Casimir bounds for Mn₇Fe₄ as an 11-site fragment of the honeycomb lattice

Sites 1, 2, 5, 6, 7, 9, 11 are Mn³⁺ (s = 2); sites 3, 4, 8, 10 are Fe³⁺ (s = 5/2). H = Σ J Sᵢ·Sⱼ over 11 bonds (model values, cm⁻¹):
J = 30 on 1–4, 2–3, 3–7, 4–5, 7–8, 7–10, 9–10, 10–11
J = 10 on 4–8
J = −4 on 2–6, 6–9
Bound E₀, the lowest of its 1.0×10⁸ energies, by splitting H into solvable pieces.

Bounds are rounded outwards (lower ones down, upper ones up). Gaps, the slack and its shares come from the printed numbers.

If H is a sum of pieces, E₀ is at least the sum of their lowest eigenvalues. S(A) sums the spins on the sites A, so S(A)² = Σ s(s+1) + 2Σ Sᵢ·Sⱼ. Two such spins of sizes a and b, coupled to c (written a ⊗ b → c), have S(A)·S(B) = [c(c+1) − a(a+1) − b(b+1)]/2. Images are under (1 5).

Minimizing each bond, E₀ ≥ −8×30×2×(5/2 + 1) − 2×4×2×2 − 10×(5/2)×(5/2 + 1) = −1799.5. That would need S₄·S(1,5,8) = −2×7 − 8.75 = −22.75, below its minimum −18.75.

A star is a site with some of its neighbours. A linear program shares the couplings among stars:
  10 S₄·S(1,5,8) ≥ −10×(5/2)×(13/2 + 1) = −187.5
  30 S₇·S(3,8,10) ≥ −30×2×(15/2 + 1) = −510
  20 S₄·S(1,5) ≥ −20×(5/2)×(4 + 1) = −250
  30 S₁₀·S(9,11) ≥ −30×(5/2)×(4 + 1) = −375
  30 S₂·S₃ ≥ −30×2×(5/2 + 1) = −210
  −4 S₂·S₆ ≥ −4×2×2 = −16
  −4 S₆·S₉ ≥ −4×2×2 = −16
Pairs in several pieces get their full J: 20 + 10 = 30 on 1–4. So E₀ ≥ −187.5 − 510 − 250 − 375 − 210 − 16 − 16 = −1564.5.

Any state's mean energy bounds E₀ from above. A collinear state with 2, 4, 6, 7, 9, 11 down satisfies every bond and gives −8×150 − 62.5 − 2×16 = −1294.5. In a coupled state Sᵢ acts as gᵢS(A) (projection theorem), with g = 1 at first. Joining A to B adds the energy K times the product S(A)·S(B), where K = Σ J gᵢgⱼ over the bonds between them:
  Align S(1,5) to 4: g = 1/2.
  Align S(7,9,11) to 6: g = 1/3.
  S(1,5) with S₄, 4 ⊗ 5/2 → 3/2: product (3.75 − 20 − 8.75)/2 = −12.5, K = 2×30×(1/2) = 30, energy −375; g scales by (20 − 12.5)/3.75 = 2 and −1.
  S(7,9,11) with S₁₀, 6 ⊗ 5/2 → 7/2: product (15.75 − 42 − 8.75)/2 = −17.5, K = 3×30×(1/3) = 30, energy −525; g scales by (42 − 17.5)/15.75 = 14/9 and −5/9.
  S(1,4,5) with S₃, 3/2 ⊗ 5/2 → 4: product (20 − 3.75 − 8.75)/2 = 3.75, K = 0, energy 0; g scales by (3.75 + 3.75)/20 = 3/8 and 5/8.
  S₆ with S(7,9,10,11), 2 ⊗ 7/2 → 11/2: product (35.75 − 6 − 15.75)/2 = 7, K = −4×(14/27) = −56/27, energy −392/27; g scales by (6 + 7)/35.75 = 4/11 and 7/11.
  S(6,7,9,10,11) with S₈, 11/2 ⊗ 5/2 → 3: product (12 − 35.75 − 8.75)/2 = −16.25, K = 30×(98/297) = 980/99, energy −15925/99; g scales by (35.75 − 16.25)/12 = 13/8 and −5/8.
  S₂ with S(6…11), 2 ⊗ 3 → 5: product (30 − 6 − 12)/2 = 6, K = −4×(13/22) = −26/11, energy −156/11; g scales by (6 + 6)/30 = 2/5 and 3/5.
  S(1,3,4,5) with S(2,6…11), 4 ⊗ 5 → 1: product (2 − 20 − 30)/2 = −24, K = 30×(2/5)×(5/8) + 30×(637/1980)×(5/8) + 10×(−3/8)×(−3/8) = 15775/1056, energy −15775/44.
So E₀ ≤ −375 − 525 − 392/27 − 15925/99 − 156/11 − 15775/44 < −1448.0, with S = 1.

method | certified E₀ | relative gap to −1499.0
11 bonds | ≥ −1799.5 | 20%
+ 17 stars | ≥ −1564.5 | 4.4%
+ mixtures of S(A)², S(B)², S(A)·S(B) on pairs, ≤ 6 connected sites, stars or bicliques (1 s) | ≥ −1564.5 | 4.4%
SDP, ⟨O†O⟩ ≥ 0 for O linear in the spins (46 moments, <0.1 s) | ≥ −1874.5 | 25%
SDP, O quadratic (1172 moments, 1 s) | ≥ −1501.5 | 0.17%
collinear | ≤ −1294.5 | 14%
coupled | ≤ −1448.0 | 3.4%
matrix-product state (80 multiplets kept, S = 1, 2 s) | ≤ −1499.0 | 0

Uncertified ⟨Sᵢ·Sⱼ⟩, averaged over images, in the matrix-product state (coupled state in brackets): −6.13 (−6.25) on 1–4, −6.45 (−6.00) on 2–3, 3.47 (3.55) on 2–6, −5.41 (−4.83) on 3–7, −5.70 (−3.38) on 4–8, 3.66 (3.63) on 6–9, −5.83 (−5.36) on 7–8, −5.15 (−5.83) on 7–10, −5.97 (−5.83) on 9–10, −6.03 (−5.83) on 10–11. The last split's slack, −1499 + 1564.5 = 65.5, divides among its pieces by how far their means in that state (from unrounded correlations) exceed their minima:
piece | mean | minimum | share with images
30 S₇·S(3,8,10) | −492 | −510 | 27%
30 S₂·S₃ | −193.5 | −210 | 25%
30 S₁₀·S(9,11) | −360.2 | −375 | 23%
10 S₄·S(1,5,8) | −179.6 | −187.5 | 12%
20 S₄·S(1,5) | −245.3 | −250 | 7%
−4 S₂·S₆ | −13.9 | −16 | 3%
−4 S₆·S₉ | −14.6 | −16 | 2%
Rounding makes the shares total 99%.